The one-dimensional exponential model of [Be–H–H]³⁺

Three electrons on a continuous line repel by w(r) = exp(−r/3), in atomic units. Fixed nuclei of charges 4, 1 and 1 at x = −3, −1 and 3 attract each with v(x) = −4 exp(−|x + 3|/3) − exp(−|x + 1|/3) − exp(−|x − 3|/3). E is the lowest doublet, and E′ the lowest quartet. Nuclear repulsion is not included.

Bounds, including those on v, orbital energies and Onsager's cost, are rounded outwards (lower ones down, upper ones up). Gaps and the percentage recovered come from the printed numbers.

Cutting the line at ±11 with Neumann conditions can only lower E, and v ≥ −0.324 outside. With one, two or three electrons out there, their repulsion dropped and the rest bounded as below, the energy is at least −6.825 − 0.324 = −7.149, −3.796 − 2 × 0.324 = −4.444 or −3 × 0.324 = −0.972. So a lower bound for |x| < 11 holds on the whole line, up to −7.149.

At the nuclei, v(−3) = −4 − exp(−2/3) − exp(−2) = −4.649, v(−1) = −4 exp(−2/3) − 1 − exp(−4/3) = −3.317 and v(3) = −4 exp(−2) − exp(−4/3) − 1 = −1.805. Inside the cuts, orbitals 1 to 5 have energies of at least −3.796, −2.889, −2.268, −1.821, −1.506. Dropping w gives E ≥ −2 × 3.796 − 2.889 = −10.481.

Onsager: w is positive definite, so the three electrons with countercharges 1.7, 0.8 and 0.1 at −3, −1 and 3 have energy ≥ 0, self-terms included. In place of their repulsion, v becomes −2.3 exp(−|x + 3|/3) − 0.2 exp(−|x + 1|/3) − 0.9 exp(−|x − 3|/3), at a cost of ½(3 + 1.7² + 0.8² + 0.1²)w(0) + 1.36w(2) + 0.08w(4) + 0.17w(6) ≤ 4.013. The new levels inside the cuts give E ≥ −2 × 1.933 − 1.316 − 4.013 = −9.195, recovering 68% of w's effect (about 1.90).

A preliminary trial state gives E ≤ −8.57. Bazley's inequality w ≥ P[P(w + c)⁻¹P]⁻¹P − c holds for any projection P and shift c > 0. If P keeps the orbital products with energy under the cutoff −8.57 + 3c, all others stay at or above −8.57, and a finite matrix gives the bound. Projected singly, the pairs in the orbitals (1,1,2), even or odd under exchange, would trade means for harmonic means:
pair | number | ⟨w⟩ | 1/⟨1/(w + 0.2)⟩ − 0.2
(1,1) even | 1 | 0.779 | 0.754
(1,2) odd | 1.5 | 0.638 − 0.075 ≈ 0.563 | 0.535
(1,2) even | 0.5 | 0.638 + 0.075 ≈ 0.713 | 0.673
First order is about −10.481 + 0.779 + 1.5 × 0.563 + 0.5 × 0.713 ≈ −8.501. The cutoff −7.97 keeps 17 doublets and gives −8.589. The best trial state's main configurations in the first eight orbitals have these uncertified weights.
orbitals | energy | in that matrix's lowest state | in the best trial state
(1,1,2) | −2 × 3.796 − 2.889 = −10.481 | 0.9028 | 0.8993
(1,1,3) | −2 × 3.796 − 2.268 = −9.860 | 0.0417 | 0.0424
(1,1,4) | −2 × 3.796 − 1.821 = −9.413 | 0.0360 | 0.0366
(1,2,3) | −3.796 − 2.889 − 2.268 = −8.953 | 0.0175 | 0.0188
(1,1,5) | −2 × 3.796 − 1.506 = −9.098 | 0.0005 | 0.0006
(1,2,2) | −3.796 − 2 × 2.889 = −9.574 | 0.0007 | 0.0006
(1,2,4) | −3.796 − 2.889 − 1.821 = −8.506 | 0.0004 | 0.0005
all others | – | 0.0004 | 0.0012

Rayleigh–Ritz with walls at ±11 gives upper bounds, and gaps are relative to w's effect, 1.90.
c | cutoff | Neumann states | lower | upper | gap | time
0.2 | −7.97 | 17 | −8.589 | −8.578 | 0.58% | 70 ms
0.5 | −7.07 | 42 | −8.5832 | −8.5792 | 0.21% | 80 ms
1 | −5.57 | 144 | −8.5811 | −8.5796 | 0.079% | 0.12 s
2 | −2.57 | 799 | −8.58028 | −8.57987 | 0.022% | 0.69 s
At the fixed cutoff −5.57, c = 0.05 gives −8.5832, c = 0.5 gives −8.5817, c = 1 gives −8.5811 and c = 1.1 gives only the omitted states' −5.57 − 3 × 1.1 = −8.87. Altogether −8.58028 ≤ E ≤ −8.57987.

The same method encloses the other state.
state | bound without w (inside the cuts) | main orbitals and weight | lower | upper | minus E
lowest quartet | −8.953 | (1,2,3), 85% | −7.524031 | −7.523992 | [1.055839, 1.056288]

Moving the three nuclei gives:
spacings | nuclear repulsion | that plus E | E′ − E
1, 3 | 4w(1) + w(3) + 4w(4) = 4.2884 | [−5.10965, −5.10921] | [1.17119, 1.17177]
1.5, 3.5 | 4w(1.5) + w(3.5) + 4w(5) = 3.4930 | [−5.47100, −5.47058] | [1.10633, 1.10688]
2, 4 | 4w(2) + w(4) + 4w(6) = 2.858607 | [−5.72168, −5.72126] | [1.055839, 1.056288]
2.5, 4.5 | 4w(2.5) + w(4.5) + 4w(7) = 2.3494 | [−5.89540, −5.89473] | [1.00622, 1.00700]
3.5, 5.5 | 4w(3.5) + w(5.5) + 4w(9) = 1.6046 | [−6.09278, −6.09213] | [0.92862, 0.92948]
The total falls at each step outwards.